Confining the equilibrium size of ¹Σg⁺ in two electrons on three charges 2/3 (line)

Two electrons move in the continuum around fixed point charges: X(1), X(2) and X(3) lie on a line in that order, with spacing R. In atomic units Ĥ = h₁ + h₂ + 1/r₁₂ + C/R, with h = −∇²/2 − (2/3)/r_X(1) − (2/3)/r_X(2) − (2/3)/r_X(3). Here C/R is the centres' exact repulsion, so C is 2·(4/9)/1 + (4/9)/2 ≈ 1.111. The point group is D∞h, of whose rotations about the z axis only multiples of 45° are used to sort the states. E(R) is the lowest level in ¹Σg⁺ (totally symmetric). Where is its minimum, with the shape held fixed?

Bounds are rounded outwards (lower ones down, upper ones up), C is rounded down in the bound for small R, and each chord's constant term comes from its rounded slope. Gaps and percentages come from the printed numbers, and the gaps are rounded up.

At each size, h is replaced by certified lower bounds on its levels, and 1/r₁₂ by the smaller (Q r₁₂ Q)⁻¹ on a set Q of orbital pairs. That is Bazley's lower bound on E, and it also gives a ρ below the next level. A normalized ψ of K correlated Gaussians gives the upper bound λ, with residual r = (Ĥ − λ)ψ. For a shift c that makes Ĥ + c positive, (Ĥ − E)(Ĥ − ρ)/(Ĥ + c) ≥ 0. This weighted form of Temple's inequality puts E within the gap μ(ρ + c)/(ρ − λ) of λ, for a certified μ ≥ ⟨r|(Ĥ + c)⁻¹|r⟩, rounded up far enough to cover the rounding of λ. An uncertified scan with a small basis locates the well and guides the choice of sizes. At R = 1.54, where ρ = −0.424 and c = 2.229:

K | λ | weighted gap
8 | −0.7245 | 0.00725·1.805/0.3005 ≤ 0.0436
16 | −0.72700 | 0.00127·1.805/0.30300 ≤ 0.00757
32 | −0.727440 | 0.000168·1.805/0.303440 ≤ 0.001000
64 | −0.7274967 | 1.29×10⁻⁵·1.805/0.3034967 ≤ 0.0000768
128 | −0.72750086 | 1.14×10⁻⁶·1.805/0.30350086 ≤ 0.00000678
256 | −0.727501206 | 1.53×10⁻⁷·1.805/0.303501206 ≤ 0.000000910

The well's lowest upper bound is U = −0.727501206, at R = 1.54. Other sizes, each with its own c, can do with fewer Gaussians where they lie well above that:

R | Bazley | ρ | K | λ | weighted gap | best lower bound L | seconds
0.55 | −0.2040 | 0.333 | 8 | −0.1755 | 0.00682·3.613/0.5085 ≤ 0.0485 | −0.2040 | 5.3
1.1 | −0.7054 | −0.318 | 32 | −0.687593 | 0.000133·2.452/0.369593 ≤ 0.000883 | −0.688476 | 6.7
1.4 | −0.7381 | −0.401 | 64 | −0.7246633 | 1.33×10⁻⁵·1.916/0.3236633 ≤ 0.0000788 | −0.7247421 | 8.4
1.5 | −0.7402 | −0.418 | 128 | −0.72727480 | 9.18×10⁻⁷·1.832/0.30927480 ≤ 0.00000544 | −0.72728024 | 17
1.53 | −0.7402 | −0.422 | 256 | −0.727482641 | 1.42×10⁻⁷·1.822/0.305482641 ≤ 0.000000847 | −0.727483488 | 51
1.538 | −0.7401 | −0.424 | 256 | −0.727499442 | 1.39×10⁻⁷·1.804/0.303499442 ≤ 0.000000827 | −0.727500269 | 55
1.54 | −0.7400 | −0.424 | 256 | −0.727501206 | 1.53×10⁻⁷·1.805/0.303501206 ≤ 0.000000910 | −0.727502116 | 61
1.547 | −0.7401 | −0.425 | 256 | −0.727499887 | 1.30×10⁻⁷·1.807/0.302499887 ≤ 0.000000777 | −0.727500664 | 55
1.554 | −0.7400 | −0.425 | 256 | −0.727487051 | 1.51×10⁻⁷·1.79/0.302487051 ≤ 0.000000894 | −0.727487945 | 56
1.58 | −0.7395 | −0.429 | 128 | −0.72734253 | 1.04×10⁻⁶·1.778/0.29834253 ≤ 0.00000620 | −0.72734873 | 17
1.67 | −0.7374 | −0.439 | 64 | −0.7258037 | 1.50×10⁻⁵·1.726/0.2868037 ≤ 0.0000903 | −0.7258940 | 8.5
2 | −0.7204 | −0.461 | 32 | −0.71127 | 0.000190·1.554/0.25027 ≤ 0.00118 | −0.71245 | 6.9
3.5 | −0.6214 | −0.452 | 8 | −0.6148 | 0.00725·1.221/0.1628 ≤ 0.0544 | −0.6214 | 5.9
7.5 | −0.5056 | −0.471 | 8 | −0.5025 | 0.00413·1.131/0.0315 ≤ 0.1483 | −0.5056 | 4.5
16 | −0.4694 | −0.460 | 8 | −0.46875 | 0.000311·1.201/0.00875 ≤ 0.04269 | −0.4694 | 5.2

Scaling lengths by R turns R²Ĥ into a kinetic energy plus R times a fixed potential, so R²E is concave and lies above its chords. Between sizes a and b, R²(E − U) is therefore at least its own chord less |U|(R − a)(b − R). Give each size with L > U the reach w = R√((L − U)/|U|), rounded down. By Cauchy–Schwarz, E stays above U between two sizes whose reaches add up to more than the step between them:

R | L − U | w | w + next w, against the step
0.55 | 0.523501206 | 0.466 | 0.72 > 0.55
1.1 | 0.039025206 | 0.254 | 0.3402 > 0.3
1.4 | 0.002759106 | 0.0862 | 0.1123 > 0.1
1.5 | 0.000220966 | 0.0261 | 0.03365 > 0.03
1.53 | 0.000017718 | 0.00755 | 0.00929 > 0.008
1.538 | 0.000000937 | 0.00174 | —
1.54 | −0.000000910 | no reach | —
1.547 | 0.000000542 | 0.00133 | 0.00796 > 0.007
1.554 | 0.000013261 | 0.00663 | 0.02943 > 0.026
1.58 | 0.000152476 | 0.0228 | 0.1012 > 0.09
1.67 | 0.001607206 | 0.0784 | 0.3654 > 0.33
2 | 0.015051206 | 0.287 | 1.617 > 1.5
3.5 | 0.106101206 | 1.33 | 5.47 > 4
7.5 | 0.221901206 | 4.14 | 13.67 > 8.5
16 | 0.258101206 | 9.53 | —

For small R, uniting the centres and dropping the electrons' repulsion (1s², charge 2) gives E ≥ −4 + 1.1111/R, which is at least −0.30 up to R = 0.3. Its reach there is 0.229, and 0.695 > 0.25 joins it to R = 0.55. For large R, the lowest level of h is above −0.3058 at R = 16 and never falls on stretching (Lieb and Simon), so from there on E ≥ −0.6116 > U. Over all R, then, E is lowest between R = 1.538 and 1.547 (±0.29%). The chords there, rounded down to R²E ≥ 1.726467423 − 2.241436001R and 1.732422005 − 2.245302613R, keep E above −0.72750212 and −0.72750517, so that minimum is in [−0.72750517, −0.727501206]. The minimum is between 0.283056761 and 0.28306073 below separated centres with one 1s electron on a charge 2/3 and one 1s electron on another charge 2/3 (−2/9 − 2/9 = −4/9), a depth known to ±0.00070%. Other ways of breaking up, or of changing shape, may lie lower. Bazley's bounds alone first exceed U at R = 1.1 and 2, going outwards.